A sum of squares for the transverse-field Ising model on the complete graph of five sites

Each site has a spin ½ with Pauli matrices X, Y, Z, and a string is a product of these. Enclose the lowest eigenvalue E₀ of
  (a) H = −4Z₁Z₂ − 4Z₁Z₃ − 4Z₁Z₄ − 4Z₁Z₅ − 4Z₂Z₃ − 4Z₂Z₄ − 4Z₂Z₅ − 4Z₃Z₄ − 4Z₃Z₅ − 4Z₄Z₅ − X₁ − X₂ − X₃ − X₄ − X₅
  (b) H = 3Z₁Z₂ + 3Z₁Z₃ + 3Z₁Z₄ + 3Z₁Z₅ + 3Z₂Z₃ + 3Z₂Z₄ + 3Z₂Z₅ + 3Z₃Z₄ + 3Z₃Z₅ + 3Z₄Z₅ − X₁ − X₂ − X₃ − X₄ − X₅
  (c) H = −Z₁Z₂ − Z₁Z₃ − Z₁Z₄ − Z₁Z₅ − Z₂Z₃ − Z₂Z₄ − Z₂Z₅ − Z₃Z₄ − Z₃Z₅ − Z₄Z₅ − X₁ − X₂ − X₃ − X₄ − X₅

Bounds are rounded outwards (lower ones down, upper ones up). Percentages come from the rounded numbers as printed.

(a) Giving each term its own lowest eigenvalue, E₀ ≥ −45. The aim is to write the energy as a constant plus squares A†A, whose means cannot be negative. H is unchanged by the site permutations (1 2 3 4 5) and (1 2). Average the ground state over the group that these generate, and write ≃ between operators that then have equal means. Then H ≃ −40Z₁Z₂ − 5X₁. In A†A, two strings with real coefficients leave a cross term only if they commute, and a relative factor i reverses that. Take
  A₁ = 8 − 8Z₁Z₅ − X₁
    A₁² = 129 − 128Z₁Z₅ − 16X₁ ≃ 129 − 128Z₁Z₂ − 16X₁
Let W = 5A₁², and compare it with the energy term by term:
operator | coefficient in W | in 16H
Z₁Z₂ | 5·(−128) = −640 | −640
X₁ | 5·(−16) = −80 | −80
1 | 5·129 = 645 | 0
So 16H ≃ W − 645. As ⟨W⟩ ≥ 0, E₀ ≥ −645/16 = −40.3125.

For an upper bound, take the uniform mixture with Z₁Z₂ = Z₁Z₃ = Z₂Z₄ = Z₂Z₅ = 1. Only products of the fixed strings have nonzero means, so ⟨Z₁Z₄⟩ = ⟨Z₁Z₅⟩ = ⟨Z₂Z₃⟩ = ⟨Z₃Z₄⟩ = ⟨Z₃Z₅⟩ = ⟨Z₄Z₅⟩ = 1, ⟨X₁⟩ = ⟨X₂⟩ = ⟨X₃⟩ = ⟨X₄⟩ = ⟨X₅⟩ = 0. This gives ⟨H⟩ = −4 − 4 − 4 − 4 − 4 − 4 − 4 − 4 − 4 − 4 = −40.

Hence −40.3125 ≤ E₀ ≤ −40, a gap of 0.78% of the trial energy's depth below the spectrum's mean (at 0). Numerically (uncertified) E₀ ≈ −40.1564, so the upper bound has 50% of the slack.

(b) Term by term, E₀ ≥ −35. Average as before. Then H ≃ 30Z₁Z₂ − 5X₁. Take
  A₁ = 3Z₁ + 5Z₂ + 2Z₃ + 3Z₄ + 3Z₅ − 3iY₂
    A₁†A₁ = 65 + 30Z₁Z₂ + 12Z₁Z₃ + 18Z₁Z₄ + 18Z₁Z₅ + 20Z₂Z₃ + 30Z₂Z₄ + 30Z₂Z₅ − 30X₂ + 12Z₃Z₄ + 12Z₃Z₅ + 18Z₄Z₅ ≃ 65 + 200Z₁Z₂ − 30X₁
Let W = 3A₁†A₁:
operator | in W | in 20H
Z₁Z₂ | 3·200 = 600 | 600
X₁ | 3·(−30) = −90 | −100
1 | 3·65 = 195 | 0
So 20H ≃ W − 195 − 10X₁. As ⟨W⟩ ≥ 0 and no string's mean exceeds 1 in size, E₀ ≥ (−195 − 10)/20 = −41/4 = −10.25.

For an upper bound, take these blocks side by side (unnormalized, with Z = 1 on ↑):
  |↑↑↑⟩ + 4|↑↑↓⟩ + 4|↑↓↑⟩ + 4|↑↓↓⟩ + 4|↓↑↑⟩ + 4|↓↑↓⟩ + 4|↓↓↑⟩ + |↓↓↓⟩ on sites 1, 2 and 5, with ⟨X₁⟩ = ⟨X₂⟩ = ⟨X₅⟩ = 40/49, ⟨Z₁⟩ = ⟨Z₂⟩ = ⟨Z₅⟩ = 0, ⟨Z₁Z₂⟩ = ⟨Z₁Z₅⟩ = ⟨Z₂Z₅⟩ = −15/49
  |↑↑⟩ + 3|↑↓⟩ + 3|↓↑⟩ + |↓↓⟩ on sites 3 and 4, with ⟨X₃⟩ = ⟨X₄⟩ = 3/5, ⟨Z₃⟩ = ⟨Z₄⟩ = 0, ⟨Z₃Z₄⟩ = −4/5
A term's mean is the product of its parts' means in the blocks. This gives ⟨H⟩ = 3·(−15/49) + 3·(−15/49) + 3·(−15/49) + 3·(−4/5) − 40/49 − 40/49 − 3/5 − 3/5 − 40/49 = −2157/245 ≤ −8.8040.

Hence −10.25 ≤ E₀ ≤ −8.8040, a gap of 16% of the trial energy's depth below the spectrum's mean (at 0). Numerically E₀ ≈ −9.5197, so the lower bound has 51% of the slack.

(c) Term by term, E₀ ≥ −15. Average as before. Then H ≃ −10Z₁Z₂ − 5X₁. Take
  A₁ = 10 − 9Z₃Z₅ − 4X₃ − X₅ + 2iY₁Z₄ − 2iY₁Z₅ − 2iY₃Z₅ + 2iZ₃Y₅
    A₁†A₁ = 214 − 192Z₃Z₅ − 44X₃ − 56X₅ − 12Y₃Y₅ + 4Y₁Y₅ − 8Z₄Z₅ − 8Y₁Y₃Z₄Z₅ + 8Y₁Z₃Z₄Y₅ + 8Y₁Y₃ ≃ 214 − 200Z₁Z₂ − 100X₁
Let W = A₁†A₁:
operator | in W | in 20H
Z₁Z₂ | −200 | −200
X₁ | −100 | −100
1 | 214 | 0
So 20H ≃ W − 214. Thus E₀ ≥ −107/10 = −10.7.

For an upper bound, take these blocks side by side:
  |↑↓⟩ + |↓↑⟩ + 7|↓↓⟩ on sites 1 and 2, with ⟨X₁⟩ = ⟨X₂⟩ = 14/51, ⟨Z₁⟩ = ⟨Z₂⟩ = −49/51, ⟨Z₁Z₂⟩ = 47/51
  |↑↓⟩ + |↓↑⟩ + 7|↓↓⟩ on sites 3 and 4, with ⟨X₃⟩ = ⟨X₄⟩ = 14/51, ⟨Z₃⟩ = ⟨Z₄⟩ = −49/51, ⟨Z₃Z₄⟩ = 47/51
  |↑⟩ + 7|↓⟩ on site 5, with ⟨X₅⟩ = 7/25, ⟨Z₅⟩ = −24/25
This gives ⟨H⟩ = −47/51 − (−49/51)·(−49/51) − (−49/51)·(−49/51) − (−49/51)·(−24/25) − (−49/51)·(−49/51) − (−49/51)·(−49/51) − (−49/51)·(−24/25) − 47/51 − (−49/51)·(−24/25) − (−49/51)·(−24/25) − 14/51 − 14/51 − 14/51 − 14/51 − 7/25 ≤ −10.6030.

Hence −10.7 ≤ E₀ ≤ −10.6030, a gap of 0.91% of the trial energy's depth below the spectrum's mean (at 0). Numerically E₀ ≈ −10.6402, so the lower bound has 62% of the slack.